How many s, p, d and f electrons does Nd⁴¹⁺ have?

Nd⁴¹⁺ (potassium-like neodymium) has 19 electrons and a fixed nucleus, with H = Σᵢ(−½∇ᵢ² − 60/rᵢ) + W (continuum, nonrelativistic, atomic units), where W sums 1/rᵢⱼ over 171 pairs. Let n count the electrons with orbital angular momentum l. Bound ⟨n⟩ in an exact ground state, of energy E.

Bounds are rounded outwards (lower ones down, upper ones up). The gap and percentages come from the printed numbers.

The Hartree–Fock determinant [Ar] 3d ²D gives E ≤ −7889. So for any number t, a lower bound L on H + tn gives, in the ground state, t⟨n⟩ ≥ L − E ≥ L + 7889. Smearing the 19 electrons to Gaussians of width s lowers their repulsion, and their difference from a screening charge (charges q shaped like exp(−r²/a²)) has a positive Coulomb energy. Dropping that square gives Onsager's inequality W ≥ Σᵢu(rᵢ) − D, with u(r) = maxₛ[Σq erf(r/√(a² + s²))/r − 1/(√(2π)s)] and D = ΣΣqq′/√(π(a² + a′²)). That leaves independent electrons, whose lowest levels we add up. At t = 0, (q, a) = (1.8, 0.025), (6.8, 0.075), (10.3, 0.22) gives D ≤ 1099.25 (the unrounded sum of self-energies near 51.7, 246, 192 and cross terms near 175, 94.5, 340). At a few radii, with one term for each Gaussian and the smeared electron's self-energy last, adding the terms as rounded:

r | best s | u(r) | screened charge 60 − ru
0.01 | 0.017 | 65 + 99 + 53 − 23 = 194 | 58.1
0.02 | 0.019 | 57 + 97 + 52 − 21 = 185 | 56.3
0.05 | 0.028 | 33.9 + 84.7 + 51.5 − 14.2 = 155.9 | 52.2
0.1 | 0.045 | 17.9 + 60.8 + 48.5 − 8.9 = 118.3 | 48.2
0.2 | 0.084 | 9.0 + 33.6 + 39.7 − 4.7 = 77.6 | 44.5
0.5 | 0.22 | 3.59 + 13.57 + 20.13 − 1.81 = 35.48 | 42.3

Lower bounds on the filled levels of −½∇² − 60/r + u are 1s² −1620.22, 2s² −329.24, 2p⁶ −318.94, 3s² −125.91, 3p⁶ −121.76, 3d −114.73, so E ≥ −6909.67 − 1099.25 ≥ −8009. That gap, 120 or 1.5% of the upper bound's size, gets divided by t, so t can't be small, while a large t distorts the atom.

The term tn shifts every level of one l by t, so t > 0 bounds the count from below and t < 0 from above. Each time the screening is refitted and the levels are refilled. An l that the determinant leaves empty is only lowered. The table has the best t tried from a round series, and, if that gives information, a smaller and a larger one.

l | t | L | count
s | 100 | −7587 | ≥ 3.0
s | 200 | −7187 | ≥ 3.5
s | 500 | −6556 | ≥ 2.6
s | −30 | −8189 | ≤ 10.0
s | −70 | −8463 | ≤ 8.2
s | −150 | −9365 | ≤ 9.9
p | 100 | −7366 | ≥ 5.2
p | 200 | −6766 | ≥ 5.6
p | 500 | −6531 | ≥ 2.7
p | −30 | −8369 | ≤ 16.0
p | −70 | −8881 | ≤ 14.2
p | −150 | −10081 | ≤ 14.7
d | 15000 | −7960 | ≥ −0.1 (no information)
d | −100 | −8842 | ≤ 9.6
d | −200 | −9742 | ≤ 9.3
d | −500 | −14297 | ≤ 12.9
f | −30 | −8009 | ≤ 4.0
f | −70 | −8047 | ≤ 2.3
f | −150 | −8765 | ≤ 5.9

With the s levels lowered by 70, (q, a) = (2.1, 0.027), (7.3, 0.081), (9.3, 0.26) gives D ≤ 1028.54 and, per electron, the lower bounds 1s² −1695.45, 2s² −403.81, 2p⁶ −323.67, 3s² −198.48, 4s² −136.78, 3p⁵ −124.49, so H + tn ≥ −7433.51 − 1028.54 ≥ −8463. Compared with t = 0, the filling has 2 more in 4s, with 1 fewer in 3p and 1 fewer in 3d. Hence the s count is ≤ (−8463 + 7889)/(−70) ≤ 8.2.

With the p levels lowered by 70, (q, a) = (2.3, 0.028), (7.6, 0.086), (8.7, 0.28) gives D ≤ 1004.20 and, per electron, the lower bounds 1s² −1627.37, 2p⁶ −395.28, 2s² −335.32, 3p⁶ −195.53, 4p³ −135.48, so H + tn ≥ −7876.68 − 1004.20 ≥ −8881. Compared with t = 0, the filling has 3 more in 4p, with 2 fewer in 3s and 1 fewer in 3d. Hence the p count is ≤ (−8881 + 7889)/(−70) ≤ 14.2.

With the f levels lowered by 70, (q, a) = (2.1, 0.027), (7.1, 0.083), (9.7, 0.31) gives D ≤ 937.32 and, per electron, the lower bounds 1s² −1634.94, 2s² −340.13, 2p⁶ −330.63, 3s² −131.21, 4f⁷ −130.43, so H + tn ≥ −7109.35 − 937.32 ≥ −8047. Compared with t = 0, the filling has 7 more in 4f, with 6 fewer in 3p and 1 fewer in 3d. Hence the f count is ≤ (−8047 + 7889)/(−70) ≤ 2.3.

Taking the best rows, and that each count lies between 0 and 19:

l | determinant | certified
s | 2 + 2 + 2 | 3.5 to 8.2
p | 6 + 6 | 5.6 to 14.2
d | 1 | 0.0 to 9.3
f | 0 | 0.0 to 2.3

The lower bounds account for 9.1 of the 19 electrons, or 48%. The table shows a positive mean count for s and p, and leaves that open for d and f.